Exactly solvable pieces for the SU(4) Heisenberg model on the breathing pyrochlore lattice, J = (2/3, 1)

SU(4) spins, each with four colours, sit on the infinite breathing pyrochlore lattice. Its 3D cell has four sites (A1 to A4), and A2(0,0,1) is A2 shifted by (0,0,1) cells. Each cell's twelve bonds form two symmetry classes:
class 1, J₁ = 2/3: A1–A2, A1–A3, A1–A4, A2–A3, A2–A4, A3–A4 (making tetrahedra)
class 2, J₂ = 1: A1–A2(0,0,1), A1–A3(0,−1,0), A1–A4(−1,0,0), A2–A3(0,−1,−1), A2–A4(−1,0,−1), A3–A4(−1,1,0) (making tetrahedra)
H = Σ J Pᵢⱼ counts each bond once, and Pᵢⱼ swaps two sites' colours. Bound the ground-state energy per site, e.

Decimal bounds are rounded outwards (lower ones down, upper ones up). Gaps and percentages come from the printed numbers.

Let pₖ be the mean of ⟨P⟩ over class k. The classes have 3/2 and 3/2 bonds per site, so e = p₁ + (3/2)p₂. An operator inequality on a small piece, averaged over its symmetry copies, constrains p₁ and p₂ in any state. Minimizing e under such constraints gives a lower bound. A piece's sites are numbered as listed. The sum C of all swaps within a set equals Σ (column − row) over the boxes of its Young diagram, which has at most four rows, and subsets' diagrams combine by the Littlewood–Richardson rule. Diagrams are given by row lengths, in the order of the C terms.

Single bonds allow −1 ≤ p₁, p₂ ≤ 1, so e ≥ −5/2, with the optimum p = (−1, −1).

Stars.
(a) On the four-arm star {A1, A2, A2(0,0,1), A3(0,−1,0), A4(−1,0,0)}, P₁₂+P₁₃+P₁₄+P₁₅ = C(1…5) − C(2…5) has minimum −3, at [2,1³] [2,1,1] (C = −5, −2), and next −2, for example at [2,2,1] [2,2] (C = −2, 0). Its bonds 1–2 (class 1) and 1–3, 1–4, 1–5 (class 2) give p₁ + 3p₂ ≥ −3, which the last optimum's −4 violates.
(b) On the six-arm star {A1, A2, A3, A4, A2(0,0,1), A3(0,−1,0), A4(−1,0,0)}, P₁₂+P₁₃+P₁₄+P₁₅+P₁₆+P₁₇ = C(1…7) − C(2…7) has minimum −3, at [2³,1] [2³] (C = −6, −3), [3,2,1,1] [3,2,1] (C = −3, 0) and [4,1³] [4,1,1] (C = 0, 3), and next −2. Its bonds 1–2, 1–3, 1–4 (class 1) and 1–5, 1–6, 1–7 (class 2) give 3p₁ + 3p₂ ≥ −3, which the last optimum's −6 violates.
By (a) and (b), e = (1/4)(p₁ + 3p₂) + (1/4)(3p₁ + 3p₂) ≥ −3/4 − 3/4 = −3/2, now at p = (0, −1).

Simplices gain nothing, as p = (0, −1) still satisfies both inequalities kept for these pieces: 3p₂ ≥ −3, from equal weights on the triangle {A1, A2(0,0,1), A4(−1,0,0)}; and 3p₁ ≥ −3, from equal weights on the triangle {A1, A2, A4}.

Complete multipartite pieces gain nothing, as p = (0, −1) still satisfies both inequalities kept for these pieces: 4p₁ ≥ −4, from equal weights on the square {A1, A2, A3, A4} (opposite corners first); and 4p₂ ≥ −4, from equal weights on the square {A1, A2(0,0,1), A3(0,−1,0), A4(−1,0,0)} (opposite corners first).

Pieces with weighted inner bonds gain nothing, as p = (0, −1) still satisfies all 20 inequalities kept for these pieces, which aren't listed here.

Trial states give upper bounds.
A group of n sites, antisymmetrized in n colours, has P = −1 inside. Between groups of n and m sites with s colours in common, ⟨P⟩ = s/(nm).
Colour {A1, A2(0,0,1), A4(−1,0,0)} with 1,2,3 and {A3} with 4, and repeat in every cell. Then p₁ = (3 × 0 + 3 × 1/3)/6 = 1/6 and p₂ = (3 × (−1) + 3 × 0)/6 = −1/2, so e ≤ −7/12 < −0.5833.
Colour {A1, A2(0,0,1), A3(0,−1,0), A4(−1,0,0)} with 1,2,3,4, and repeat in every cell. Then p₁ = 1/4 and p₂ = −1, so e ≤ −5/4 = −1.25.
Random colours have e = 5/8, and the second state gains 15/8 on that.

Each row keeps the pieces above it, except in the last column. Gaps run from the exact fractions above to the −5/4 of the second state, relative to that gain.
pieces added | inequalities kept for these pieces (the strongest for each left side) | e ≥ | gap | e ≥ from these and single bonds
single bonds | 4 | −2.5000 | 67% | −2.5000
stars | 7 | −1.5000 | 13% | −1.5000
simplices | 2 | −1.5000 | 13% | −2.5000
complete multipartite pieces | 2 | −1.5000 | 13% | −2.5000
pieces with weighted inner bonds | 20 | −1.5000 | 13% | −2.5000
Of the inequalities kept in all rows together, 25 aren't printed above, as no bound in the table needs them.

So −1.5000 ≤ e ≤ −1.2500. The second state leaves slack 1/4 in (a) and 3/4 in (b). Multiplied by 1/4 and 1/4, that is 25% and 75% of the gap of 1/4. With e ≤ −5/4, single bonds and the lettered inequalities force −0.500 ≤ p₁ ≤ 0.250; p₂ ≤ −0.500. Separable pairs have p₂ ≥ 0, so there are entangled bonds in class 2.

With unweighted pieces alone, the bound depends on the number of colours as follows:
colours | inequalities that decide | e ≥
2 | 3p₂ ≥ 0 (triangle); 3p₁ ≥ 0 (triangle) | 0
3 | 3p₁ + 3p₂ ≥ −2 (six-arm star); 6p₂ ≥ −2 (tetrahedron) | −5/6
4 | p₁ + 3p₂ ≥ −3 (four-arm star); 3p₁ + 3p₂ ≥ −3 (six-arm star) | −3/2
5 | p₂ ≥ −1 (bond); 3p₁ + 3p₂ ≥ −4 (six-arm star) | −11/6
6 | p₂ ≥ −1 (bond); 3p₁ + 3p₂ ≥ −5 (six-arm star) | −13/6
8 | p₁ ≥ −1 (bond); p₂ ≥ −1 (bond) | −5/2